A particle in a polyomino of 16 squares

A B · · · ·
· C · · · ·
D E F G · ·
· H I J · ·
K L M N O P

A to P are unit squares. Bound the lowest eigenvalue λ of the continuum −∇² in the lettered region, with ψ = 0 on its walls. Which shared edges matter most to the lower bound?

Bounds are rounded outwards (lower ones down, upper ones up). Gaps and losses come from the printed bounds.

Enlarging the region lowers λ, so the enclosing 6×5 box gives λ ≥ π²(1/36 + 1/25) ≥ 0.6689. Rounding it into a disc of the same area 16 also lowers it (Faber–Krahn), so λ ≥ 2.4048²π/16 ≥ 1.135. Along a wall-to-wall chord of length ℓ, the kinetic energy is at least π²/ℓ² per unit probability. Summed over the axis-parallel chords through a point, 1/ℓ² is 1/36 + 1/25 = 61/900 in L; 1/25 + 1/16 = 41/400 in E; 1/36 + 1/9 = 5/36 in M and N; 1/25 + 1/9 = 34/225 in H; 1/16 + 1/9 = 25/144 in F and G; 1/9 + 1/9 = 2/9 in I and J; and no less in A, B, C, D, K, O and P. So λ ≥ 61π²/900 ≥ 0.6689.

The inscribed 3×3 rectangle EFGHIJLMN gives λ ≤ 2π²/9 ≤ 2.194. A better trial state mixes the normalized ground states of four rectangles, each extended by zero: u₁ on EFGHIJLMN (3×3, level 2.194), u₂ on KLMNOP (6×1, level 10.15), u₃ on BCEHL (1×5, level 10.27) and u₄ on DEFG (4×1, level 10.49). Where they overlap, (∫uᵢuⱼ, ∫∇uᵢ·∇uⱼ) is (0.293, 0.403) for u₁u₂; (0.262, 0.392) for u₁u₃; (0.319, 0.547) for u₁u₄; (0.0636, 0.0426) for u₂u₃; (0.326, 0.331) for u₃u₄. These are rounded to the safe side, and ψ = 50u₁ + 2u₂ + u₃ + u₄ has ∫ψ² ≥ 2623.6064 and ∫|∇ψ|² ≤ 5721.6924, so λ ≤ 2.181.

Hersch's method gives each shared edge its own number p, and adds p∫ψ² over that edge to the energy on one side and −p∫ψ² on the other, which changes nothing in total. Each square then separates into intervals with these Robin coefficients at their ends (∞ at walls), and λ is at least the lowest square's level. The table gives each interval's two coefficients and its ground state, with rounded constants and coordinates measured within the square, and adds up the exact levels, each rounded down.

square | x ends: ground state | y ends: ground state | level ≥
A | (∞, −2.82): sinh(2.80x) | (∞, ∞): sin(πy) | −7.836 + 9.869 = 2.033
B | (2.82, ∞): sin(2.43(1−x)) | (−2.04, ∞): sinh(1.96(1−y)) | 5.906 − 3.845 = 2.061
C | (∞, ∞): sin(πx) | (−2.79, 2.04): cosh(2.79(1−y) + 0.93) | 9.869 − 7.803 = 2.066
D | (∞, −2.82): sinh(2.80x) | (∞, ∞): sin(πy) | −7.836 + 9.869 = 2.033
E | (2.82, −0.23): sin(1.00x + 0.34) | (−0.22, 2.79): sin(1.01(1−y) + 0.35) | 1.007 + 1.018 = 2.025
F | (0.23, 0.66): cos(0.891x − 0.25) | (−0.55, ∞): sin(1.11(1−y)) | 0.793 + 1.234 = 2.027
G | (−0.66, ∞): sin(0.976(1−x)) | (−0.61, ∞): sin(1.04(1−y)) | 0.953 + 1.082 = 2.035
H | (∞, −0.46): sin(1.21x) | (0.4, 0.22): cos(0.763y − 0.48) | 1.455 + 0.582 = 2.037
I | (0.46, 0.59): cos(0.980x − 0.44) | (0.63, 0.55): cos(1.04y − 0.55) | 0.961 + 1.071 = 2.032
J | (−0.59, ∞): sin(1.06(1−x)) | (0.38, 0.61): cos(0.951y − 0.38) | 1.133 + 0.903 = 2.036
K | (∞, −2.82): sinh(2.80x) | (∞, ∞): sin(πy) | −7.836 + 9.869 = 2.033
L | (2.82, −0.53): sin(0.667x + 0.23) | (∞, −0.4): sin(1.26y) | 0.445 + 1.598 = 2.043
M | (0.53, 0.56): cos(0.999x − 0.49) | (∞, −0.63): sin(1.02y) | 0.997 + 1.031 = 2.028
N | (−0.56, 2.8): sin(0.617(1−x) + 0.22) | (∞, −0.38): sin(1.28y) | 0.380 + 1.645 = 2.025
O | (−2.8, 2.82): sinh(2.80(1−x) + 2.8) | (∞, ∞): sin(πy) | −7.840 + 9.869 = 2.029
P | (−2.82, ∞): sinh(2.80(1−x)) | (∞, ∞): sin(πy) | −7.836 + 9.869 = 2.033

Hence λ ≥ 2.025, set by E and N. Subdividing tightens this. Each row below uses the optimal p on its grid for the lower bound, and Rayleigh–Ritz with piecewise biquadratic functions for the upper one. Graded parts grow as 1:3:5:… from both ends.

parts per side | numbers p | functions | lower | upper | gap/upper | time
1 | 19 | 39 | 2.032 | 2.116 | 4.0% | 9 ms
2 equal | 102 | 205 | 2.056 | 2.104 | 2.3% | 20 ms
4 equal | 460 | 921 | 2.077 | 2.100 | 1.1% | 40 ms
8 equal | 1944 | 3889 | 2.0880 | 2.0977 | 0.46% | 0.2 s
8 graded | 1944 | 3889 | 2.0922 | 2.0969 | 0.22% | 0.1 s
16 graded | 7984 | 15969 | 2.0953 | 2.0967 | 0.067% | 0.8 s

The certificate's 2.025 closes 93% of the gap between Faber–Krahn's 1.135 and the upper bound 2.0967.

The undivided squares give 2.032 with optimal p. Here one edge at a time is held at p = 0, a plain Neumann cut, and the others are re-optimized.

edge | size of its best p | λ ≥ | loss
I–M | 0.63 | 1.880 | 0.152
I–J | 0.59 | 1.892 | 0.140
D–E | 2.82 | 1.893 | 0.139
C–E | 2.80 | 1.895 | 0.137
F–I | 0.54 | 1.902 | 0.130
H–I | 0.47 | 1.928 | 0.104
K–L | 2.82 | 1.969 | 0.063
N–O | 2.80 | 1.971 | 0.061
F–G | 0.66 | 1.991 | 0.041
G–J | 0.61 | 1.997 | 0.035
M–N | 0.55 | 2.001 | 0.031
L–M | 0.53 | 2.003 | 0.029
H–L | 0.40 | 2.010 | 0.022
J–N | 0.38 | 2.013 | 0.019

No other edge costs more than the last row. The largest p, 2.82 at A–B (tied with three others), isn't the most needed: its two squares hold <0.1% of the best trial state, and those of I–M hold 47%.